Making a bootstrap see the offset charge of three capacitively coupled Josephson junctions

Superconducting islands 1, 2 and 3 and the ground, 0, are joined by the junctions 1–0, 1–3 and 2–0. A junction of the default area, 1, has capacitance C and Josephson energy 2, in units of e²/2C. A further capacitance C joins each of 1–2 and 2–3. H = 4(n − g)ᵀc⁻¹(n − g) + V, where c is the capacitance matrix in units of C, nⱼ = −i ∂/∂φⱼ counts Cooper pairs, with no cut-off, the offset charges are g = (0.5, 0.5, 0.5), and
  V = −2 cos φ₁ − 2 cos φ₂ − 2 cos(φ₁ − φ₃).
Bound the ground energy E₀.

Bounds, including those on the charging energy, ε and the shift, are rounded outwards (lower ones down, upper ones up). Gaps and percentages come from the printed numbers.

Here c = [3, −1, −1; −1, 3, −1; −1, −1, 2], so the charging energy at g = 0 is 2.5n₁² + 3n₁n₂ + 4n₁n₃ + 2.5n₂² + 4n₂n₃ + 4n₃². With the offsets it is 2.5n₁² + 3n₁n₂ + 4n₁n₃ + 2.5n₂² + 4n₂n₃ + 4n₃² − 6n₁ − 6n₂ − 8n₃ + 5. With uⱼ = exp(iφⱼ), n − g has the same commutators as n, so squares alone can't prove more than the ground energy at g = 0. But charges are integers, which makes each of these products P nonnegative:
  n₁(n₁ − 1), n₂(n₂ − 1), n₃(n₃ − 1), (n₁ + n₂ − 1)(n₁ + n₂ − 2), (n₁ + n₃ − 1)(n₁ + n₃ − 2), (n₂ + n₃ − 1)(n₂ + n₃ − 2), (n₁ − n₃)(n₁ − n₃ − 1), (n₁ − n₂)(n₁ − n₂ − 1), (n₂ − n₃)(n₂ − n₃ − 1), (n₁ + n₂ + n₃ − 1)(n₁ + n₂ + n₃ − 2)

Subtracting
  0.2n₂(n₂ − 1) + 0.7n₃(n₃ − 1)
leaves the charging energy 2.5n₁² + 3n₁n₂ + 4n₁n₃ + 2.3n₂² + 4n₂n₃ + 3.3n₃² − 6n₁ − 5.8n₂ − 7.3n₃ + 5, which is at least 0.225 for all real n. Its offset can only raise the energy, so E₀ ≥ 0.225 + min ε, where ε is the local energy of any exp F under 2.5n₁² + 3n₁n₂ + 4n₁n₃ + 2.3n₂² + 4n₂n₃ + 3.3n₃² + V. Take
  F = 0.4 cos φ₁ + 0.4 cos φ₂ + 0.6 cos(φ₁ − φ₃)
  ∂₁F = −0.4 sin φ₁ − 0.6 sin(φ₁ − φ₃)
  ∂₂F = −0.4 sin φ₂
  ∂₃F = 0.6 sin(φ₁ − φ₃)
  ε = −0.708 − cos φ₁ − 1.08 cos φ₂ − 0.12 cos φ₃ + 0.2 cos 2φ₁ + 0.24 cos(φ₁ + φ₂) − 0.92 cos(φ₁ − φ₃) − 0.24 cos(φ₁ − φ₂) + 0.184 cos 2φ₂ + 0.12 cos(2φ₁ − φ₃) − 0.12 cos(φ₁ + φ₂ − φ₃) + 0.12 cos(φ₁ − φ₂ − φ₃) + 0.324 cos(2φ₁ − 2φ₃)
A sum of squares proves ε ≥ −3.13, so E₀ ≥ −2.905. On the charge states (0, 0, 1), (0, 1, 0), (0, 1, 1), (1, 0, 0), (1, 0, 1), (1, 1, 0),
  H = [1, 0, −1, −1, −1, 0; 0, 1.5, 0, 0, 0, −1; −1, 0, 1.5, 0, 0, −1; −1, 0, 0, 1.5, 0, −1; −1, 0, 0, 0, 1.5, 0; 0, −1, −1, −1, 0, 1],
and the vector (1, 0.4, 0.8, 0.8, 0.4, 1) gives E₀ ≤ −1.00.

Level L imposes ⟨O†O⟩ ≥ 0 on products of up to L of V's exponentials, or up to L − 1 and one charge, and ⟨O†PO⟩ ≥ 0 on products of up to L − 1. The duals are checked exactly. The gap is the distance to the best upper bound, relative to the shift E₀(g) − E₀(0) ≈ 0.138.

L | free moments | lower bound without P | with P | gap | seconds
1 | 30 | −2.67 | −2.62 | 5.1 | 0.06
2 | 238 | −2.1301 | −1.9935 | 0.57 | 2

A trial state with all |nⱼ| ≤ 9 gives E₀ ≤ −1.915. At g = 0, the last bound without P and a similar trial state put E₀(0) in [−2.1301, −2.0532], so the shift lies in [0.059, 0.216]. At level 2 the heaviest term with P is about 0.95 O†PO, with P = n₃(n₃ − 1) and O ≈ 1 − 0.2u₁u₃⁻¹ − 0.2u₁⁻¹u₃, rounded to tenths and without any smaller terms.

kept at level 2 (selected cases) | lower bound | part of the full gain
no P | −2.1301 | 0%
only ⟨P⟩ ≥ 0 | −2.1194 | 7.8%
only single islands' P | −2.0118 | 86.6%
only P = n₁(n₁ − 1) | −2.1191 | 8.1%
only P = n₂(n₂ − 1) | −2.0935 | 26.8%
only P = n₃(n₃ − 1) | −2.0414 | 64.9%
only P = (n₁ + n₂ − 1)(n₁ + n₂ − 2) | −2.1301 | 0%
only P = (n₁ + n₃ − 1)(n₁ + n₃ − 2) | −2.1301 | 0%
only P = (n₂ + n₃ − 1)(n₂ + n₃ − 2) | −2.1301 | 0%
only P = (n₁ + n₂ + n₃ − 1)(n₁ + n₂ + n₃ − 2) | −2.1016 | 20.9%
everything | −1.9935 | 100%

The last optimum without P has ⟨n⟩ = g, and its least ⟨P⟩ is ⟨n₃(n₃ − 1)⟩ = −0.047, which no integer charge allows.

As the first offset varies, with the products P shifted to follow it:

g₁ | E₀, from level 2 and a trial state
0 | [−1.996, −1.909]
0.1 | [−1.998, −1.910]
0.2 | [−2.003, −1.912]
0.3 | [−2.003, −1.913]
0.4 | [−1.998, −1.915]